Hydrogen in a hard sphere with a square-planar field

In atomic units and without spin, H = ½p² − 1/r + 0.001(x⁴ − 6x²y² + y⁴) in the continuum ball r < 6, with ψ = 0 at its wall. Enclose E, the lowest level with L_z ≡ 1 mod 4 and even parity in z. Levels are counted within that sector.

Bounds are rounded outwards (lower ones and floors down, upper ones up). Gaps come from the printed numbers.

Split off U = 0.001(x⁴ − 6x²y² + y⁴), which is at least −1.296 in the ball. The rest separates, and local energies bound its first levels:
level | orbital (m) | at least | with U = −1.296
1 | 2p (1) | −0.0556 | −1.3516
2 | 4f (−3) | 0.4215 | −0.8745
3 | 4f (1) | 0.4215 | −0.8745
4 | 3p (1) | 0.4215 | −0.8745
5 | 6h (−3) | 0.9829 | −0.3131
6 | 6h (1) | 0.9829 | −0.3131
7 | 6h (5) | 0.9829 | −0.3131
8 | 5f (−3) | 1.1933 | −0.1027
9 | 5f (1) | 1.1933 | −0.1027
10 | 4p (1) | 1.1933 | −0.1027
11 | 8k (−7) | 1.6669 | 0.3709

Try f = r(6 − r)Y(1, 1), where Y(ℓ, m) are normalized spherical harmonics with Condon–Shortley signs.
  (x⁴ − 6x²y² + y⁴)Y(1, 1) = r⁴[−(8√210/315)Y(3, −3) + (4√462/231)Y(5, 5) + (4√2310/3465)Y(5, −3)], and ⟨r⁴⟩ = 3024/11.
With ⟨½p²⟩ = 7/24 and ⟨1/r⟩ = 7/24, E ≤ 7/24 − 7/24 ≤ 0.0000, and the variance is 0.07901. Temple's bound E ≥ ⟨H⟩ − variance/(ρ − ⟨H⟩) needs a floor ρ under level 2 but above ⟨H⟩, and −0.8745 is too low.

To raise it, replace U by sU − 1.296(1 − s), so that every level rises with s. A floor ρ for one level then stays valid at larger s. There, each negative root of (H − ρ)v = μ(H − ρ)²v in a basis gives a floor ρ + 1/μ for one of the levels below (Lehmann). With 168 polynomials, and each s chosen beforehand from their Ritz values:
s | floor used | new floors, from level 1 | seconds, given the matrices
0.3 | 0.3709 for level 11 | −0.9647, −0.5230, −0.4864, −0.4549, 0.0469, 0.0728, 0.0990, 0.2525, 0.2860, 0.3190 | 0.01
0.4 | 0.2525 for level 8 | −0.8366, −0.4073, −0.3574, −0.3165, 0.1657, 0.2001, 0.2351 | 0.01
0.7 | 0.1657 for level 5 | −0.4552, −0.0639, 0.0289, 0.0945 | 0.009
0.75 | 0.0289 for level 3 | −0.3922, −0.0073 | 0.009
With ρ = −0.0073 as the floor for level 2, the single function f still gives nothing. Four orthogonal functions, each normalized, do better:
function | row of H | row of H² | coefficient
r(6 − r)Y(1, 1) | 0, 0.1721, −0.1267, 0.1338 | 0.07901, 0.20894, −0.10984, 0.20439 | 20
r(6 − r)(r − 15/4)Y(1, 1) | 0.1721, 0.5333, −0.1262, 0.1554 | 0.20894, 0.84212, −0.24870, 0.42891 | −4
r³(6 − r)Y(3, −3) | −0.1267, −0.1262, 0.5347, 0 | −0.10984, −0.24870, 0.69975, −0.06305 | 2
r⁵(6 − r)Y(5, 5) | 0.1338, 0.1554, 0, 1.2500 | 0.20439, 0.42891, −0.06305, 3.08241 | −1
That mixture has ⟨H⟩ ≈ −27.84/421 ≈ −0.0661, ⟨H²⟩ ≈ 8.22881/421 ≈ 0.01955 and variance 0.0152, so −0.33 ≤ E ≤ −0.06.

Lehmann's lower bound is Temple's for the best mixture. Here it and Ritz's upper bound use polynomials in r, x, y and z that vanish at the wall, and Δ ≈ 0.354 is the distance to level 2.
degree | functions | Lehmann from −0.0073 | Ritz | gap/Δ | seconds, given the matrices
2 | 1 | no bound | 0.0001 | – | 0.003
3 | 2 | −0.59 | −0.05 | 1.5 | 0.003
4 | 5 | −0.27 | −0.06 | 0.59 | 0.005
5 | 8 | −0.21 | −0.06 | 0.42 | 0.006
6 | 14 | −0.160 | −0.076 | 0.24 | 0.006
8 | 30 | −0.094 | −0.079 | 0.042 | 0.006
10 | 55 | −0.0837 | −0.0794 | 0.012 | 0.008
12 | 91 | −0.07984 | −0.07945 | 0.0011 | 0.01
15 | 168 | −0.0794710 | −0.0794623 | 2.5e-5 | 0.03
The first floor, −0.8745, is below E itself.

The best function has ⟨x⁴ − 6x²y² + y⁴⟩ ≈ −55.4 (f has 0), and its largest weights are 0.9550 on Y(1, 1), 0.0334 on Y(3, −3), 0.0087 on Y(5, 5), 0.0020 on Y(3, 1) and 4.3e-4 on Y(7, −7) (uncertified).

Scaling the applied field:
factor | steps in s | level 2's floor before | after | lower | upper
0.1 | 1 | 0.2919 | 0.4097 | −0.055762 | −0.055760
0.3 | 1 | 0.0327 | 0.3842 | −0.057426 | −0.057425
0.7 | 3 | −0.4857 | 0.3249 | −0.066373 | −0.066372
1 | 4 | −0.8745 | −0.0073 | −0.079471 | −0.079462
At factor 1.3 no bound was found.